Testing ten moments of four fermion modes

The c are fermion operators, and n = c†c. Does any state have these means?
  (a) ⟨n₁⟩ = 0.96, ⟨n₂⟩ = 0.5, ⟨n₃⟩ = 0.28, ⟨n₁n₂⟩ = 0.26, ⟨n₁n₃⟩ = 0.04, ⟨n₁n₄⟩ = 0.06, ⟨c†₁c₂⟩ = 0.46, ⟨n₁c†₂c₄⟩ = 0.24, ⟨n₂c†₁c₃⟩ = 0.02, ⟨n₂c†₁c₄⟩ = 0.4
  (b) ⟨n₁⟩ = 0.44, ⟨n₂⟩ = 0.56, ⟨n₃⟩ = 0.56, ⟨n₁n₂⟩ = 0.04, ⟨n₁n₃⟩ = 0.36, ⟨n₁n₄⟩ = 0.04, ⟨c†₁c₂⟩ = 0.36, ⟨n₁c†₂c₄⟩ = −0.04, ⟨n₂c†₁c₃⟩ = 0.28, ⟨n₂c†₁c₄⟩ = 0.12
  (c) ⟨n₁⟩ = 0.9, ⟨n₂⟩ = 0.55, ⟨n₃⟩ = 0.3, ⟨n₁n₂⟩ = 0.45, ⟨n₁n₃⟩ = 0.05, ⟨n₁n₄⟩ = 0.3, ⟨c†₁c₂⟩ = −0.25, ⟨n₁c†₂c₄⟩ = −0.5, ⟨n₂c†₁c₃⟩ = −0.15, ⟨n₂c†₁c₄⟩ = −0.05
  (d) ⟨n₁⟩ = 0.5, ⟨n₂⟩ = 0.3, ⟨n₃⟩ = 0.4, ⟨n₁n₂⟩ = 0.2, ⟨n₁n₃⟩ = 0.1, ⟨n₁n₄⟩ = 0.4, ⟨c†₁c₂⟩ = 0.3, ⟨n₁c†₂c₄⟩ = 0, ⟨n₂c†₁c₃⟩ = −0.1, ⟨n₂c†₁c₄⟩ = 0

(a) For A = x₁·c†₁c₃ + x₂·c†₂c₁ + x₃·n₂ + x₄·c†₄c₁ with real x, every state has ⟨A†A⟩ = xᵀMx ≥ 0 (the G condition). Here Mᵢⱼ is the real part of ⟨Oᵢ†Oⱼ⟩, for the operators O in A. The given means are real, so the adjoint of each operator has the same mean:
  M₁₁ = ⟨n₃⟩ − ⟨n₁n₃⟩; M₁₂ = 0; M₁₃ = ⟨n₂c†₁c₃⟩; M₁₄ = 0
  M₂₂ = ⟨n₁⟩ − ⟨n₁n₂⟩; M₂₃ = ⟨c†₁c₂⟩; M₂₄ = −⟨n₁c†₂c₄⟩
  M₃₃ = ⟨n₂⟩; M₃₄ = ⟨n₂c†₁c₄⟩
  M₄₄ = ⟨n₁⟩ − ⟨n₁n₄⟩
With the given numbers, M = [[0.24, 0, 0.02, 0], [0, 0.7, 0.46, −0.24], [0.02, 0.46, 0.5, 0.4], [0, −0.24, 0.4, 0.9]]. No principal 2 × 2 minor is negative. Completing squares,
  50xᵀMx = (1/12)(12x₁ + x₃)² + (1/35)(35x₂ + 23x₃ − 12x₄)² + (1/50085)(976x₃ + 1431x₄)² − (52757/5724)x₃².

The squared forms are independent, so a negative coefficient makes xᵀMx negative for some x, and no state has these means. For example, A = −n₂ + c†₂c₁ + c†₄c₁ demands 2⟨n₁⟩ + ⟨n₂⟩ − 2⟨c†₁c₂⟩ − ⟨n₁n₂⟩ − ⟨n₁n₄⟩ − 2⟨n₁c†₂c₄⟩ − 2⟨n₂c†₁c₄⟩ ≥ 0, but 2·0.96 + 0.5 − 2·0.46 − 0.26 − 0.06 − 2·0.24 − 2·0.4 = −0.1.

(b) With the given numbers, M = [[0.2, 0, 0.28, 0], [0, 0.4, 0.36, 0.04], [0.28, 0.36, 0.56, 0.12], [0, 0.04, 0.12, 0.4]]. Completing squares,
  25xᵀMx = (1/5)(5x₁ + 7x₃)² + (3/35)(15x₂ + 7x₃ + 5x₄)² + (1/385)(−38x₂ + 55x₄)² − (717/55)x₂².

No state has these means: A = −n₂ + c†₁c₃ + c†₂c₁ demands ⟨n₁⟩ + ⟨n₂⟩ + ⟨n₃⟩ − 2⟨c†₁c₂⟩ − ⟨n₁n₂⟩ − ⟨n₁n₃⟩ − 2⟨n₂c†₁c₃⟩ ≥ 0, but 0.44 + 0.56 + 0.56 − 2·0.36 − 0.04 − 0.36 − 2·0.28 = −0.12.

(c) With the given numbers, M = [[0.25, 0, −0.15, 0], [0, 0.45, −0.25, 0.5], [−0.15, −0.25, 0.55, −0.05], [0, 0.5, −0.05, 0.6]]. Completing squares,
  20xᵀMx = (1/5)(5x₁ − 3x₃)² + (1/9)(9x₂ − 5x₃ + 10x₄)² + (1/72)(41x₃ + 8x₄)² − (677/40)x₃².

No state has these means: A = n₂ + 2c†₂c₁ − 2c†₄c₁ demands 8⟨n₁⟩ + ⟨n₂⟩ + 4⟨c†₁c₂⟩ − 4⟨n₁n₂⟩ − 4⟨n₁n₄⟩ + 8⟨n₁c†₂c₄⟩ − 4⟨n₂c†₁c₄⟩ ≥ 0, but 8·0.9 + 0.55 + 4·(−0.25) − 4·0.45 − 4·0.3 + 8·(−0.5) − 4·(−0.05) = −0.05.

(d) With the given numbers, M = [[0.3, 0, −0.1, 0], [0, 0.3, 0.3, 0], [−0.1, 0.3, 0.3, 0], [0, 0, 0, 0.1]]. Completing squares,
  10xᵀMx = x₄² + 3(x₂ + x₃)² + (1/3)(3x₁ − x₃)² − (1/3)x₃².

No state has these means: A = 2n₂ + c†₁c₃ − 2c†₂c₁ demands 4⟨n₁⟩ + 4⟨n₂⟩ + ⟨n₃⟩ − 8⟨c†₁c₂⟩ − 4⟨n₁n₂⟩ − ⟨n₁n₃⟩ + 4⟨n₂c†₁c₃⟩ ≥ 0, but 4·0.5 + 4·0.3 + 0.4 − 8·0.3 − 4·0.2 − 0.1 + 4·(−0.1) = −0.1.